A one-dimensional complex A₃B₂ with contact forces

The real line holds three bosons A of mass 2 and charge −1 and two bosons B of mass 5 and charge 1. H = Σpᵢ²/2mᵢ + Σgᵢⱼδ(xᵢ − xⱼ) over ten pairs (ħ = 1), with the charges' products g(AA) = 1, g(AB) = −1 and g(BB) = 1. Is A₃B₂ stable, and where is the bottom E of its spectrum?

Decimal bounds are rounded outwards (lower ones down, upper ones up). Percentages come from the printed bounds.

A pair of reduced mass μ has the cusp exp(−κ|x|), with κ = −μg: κ(AA) = −1 × 1 = −1, κ(AB) = 1 × 10/7 = 10/7 and κ(BB) = −1 × 5/2 = −5/2. So AB is bound at −½ × 10/7 × 1 = −5/7.

Hall–Post: the internal kinetic energy is the sum of the pairs' relative ones with weights (mᵢ + mⱼ)/16, and each weight divides that pair's energy. Dropping the AA and BB repulsion leaves E ≥ −6 × (5/7)/(7/16) = −480/49 ≥ −9.7960.

Barta: E is at least the least Hψ/ψ of any positive ψ. The product ψ of the ten cusps cancels every δ, and decays in each gap at the rate a = Σκ of the pairs spanning it. With vᵢ = −∂ᵢ ln ψ/mᵢ, the six orderings up to reflection have
ordering | a | v | Hψ/ψ = −Σ½mv²
AAABB | 6/7, 26/7, 60/7, 25/14 | −3/7, −10/7, −17/7, 19/14, 5/14 | −9/49 − 100/49 − 289/49 − 1805/392 − 125/392 = −2557/196
AABAB | 6/7, 26/7, −3/14, 25/14 | −3/7, −10/7, 11/14, −1, 5/14 | −9/49 − 100/49 − 605/392 − 1 − 125/392 = −997/196
AABBA | 6/7, 26/7, −3/14, 6/7 | −3/7, −10/7, 11/14, −3/14, 3/7 | −9/49 − 100/49 − 605/392 − 45/392 − 9/49 = −797/196
ABAAB | 6/7, −3/14, −3/14, 25/14 | −3/7, 3/14, 0, −1, 5/14 | −9/49 − 45/392 − 1 − 125/392 = −317/196
ABABA | 6/7, −3/14, −3/14, 6/7 | −3/7, 3/14, 0, −3/14, 3/7 | −9/49 − 45/392 − 45/392 − 9/49 = −117/196
BAAAB | 25/14, −3/14, −3/14, 25/14 | −5/14, 1, 0, −1, 5/14 | −125/392 − 1 − 1 − 125/392 = −517/196
The least value, in AAABB, proves E ≥ −2557/196 ≥ −13.0460. The rate between AB and A₂B is −3/14, so ψ is not normalizable and is no trial state.

The v need not be a gradient. Squaring ∂ᵢ + mᵢvᵢ proves E ≥ −max Σ½mv² whenever the separation speeds of two neighbours, before and after their exchange, add up to at least −2g: −2 for AA, 2 for AB and −2 for BB. The optimum rounds to this, with v reversed and negated in mirror images.
ordering | v | Σ½mv²
AAABB | 0, −0.33, −1.33, 0.67, 0.01 | 3.0003
AABAB | −0.25, −1.25, −0.09, −0.09, 0.72 | 2.94935
AABBA | −0.14, −1.14, 0.51, −0.34, 0.85 | 2.98095
ABAAB | −0.92, −0.36, 0.48, −0.52, 0.73 | 3.00345
ABABA | −1.1, −0.35, 0, 0.35, 1.1 | 3.0325
BAAAB | −0.44, 1, 0, −1, 0.44 | 2.968
In AABBA, for instance, AA has 2 × (−1) = −2, AB has 1.65 + 0.35 = 2 with ABABA, BB has 2 × (−0.85) = −1.7 and BA has 1.19 + 0.81 = 2 with AABAB. Hence E ≥ −3.0325.

For an upper bound, let the rate in a gap depend freely on the two groups that it separates: a = 1.4 for A–A₂B₂, 2.8 for B–A₃B, 3.7 for A₂–AB₂, 1.7 for AB–A₂B and 6.9 for B₂–A₃.
ordering | probability, rounded to sum to 1 | v | Σ½mv² | contacts Σga
AAABB | 0.0302 | −0.7, −1.15, −1.6, 0.82, 0.56 | 6.838 | 1.4 + 3.7 − 6.9 + 2.8 = 1
AABAB | 0.1228 | −0.7, −1.15, 0.4, −0.55, 0.56 | 3.299 | 1.4 − 3.7 − 1.7 − 2.8 = −6.8
AABBA | 0.2456 | −0.7, −1.15, 0.4, 0.06, 0.7 | 2.712 | 1.4 − 3.7 + 1.7 − 1.4 = −2
ABAAB | 0.2673 | −0.7, −0.06, 0, −0.55, 0.56 | 1.586 | −1.4 − 1.7 + 1.7 − 2.8 = −4.2
ABABA | 0.2673 | −0.7, −0.06, 0, 0.06, 0.7 | 0.9980 | −1.4 − 1.7 − 1.7 − 1.4 = −6.2
BAAAB | 0.0668 | −0.56, 0.55, 0, −0.55, 0.56 | 2.173 | −2.8 + 1.7 + 1.7 − 2.8 = −2.2
The unrounded entries give E ≤ −2.1089, and sums of 3, 8 and 24 such functions, with identical particles told apart and then symmetrized, give −2.1763, −2.2673 and −2.2967 (9.0 s).

Against E ≤ −2.2967, relative gaps are 327% for Hall–Post, 468% for Barta and 30% for the unrounded v, whose bound is −2.9873 (20 ms). Dropping the AA repulsion lowers that to −4.868. Dropping the BB repulsion lowers that to −3.536.

The same bound on the fragments gives thresholds of at least −2.4244 for A + A₂B₂, at least −1.8338 for AB + A₂B, at least −1.5048 for A₂ + AB₂, at least −1.3557 for B + A₃B and 0 for B₂ + A₃. The upper bound is not below the value for A + A₂B₂, so stability is left open.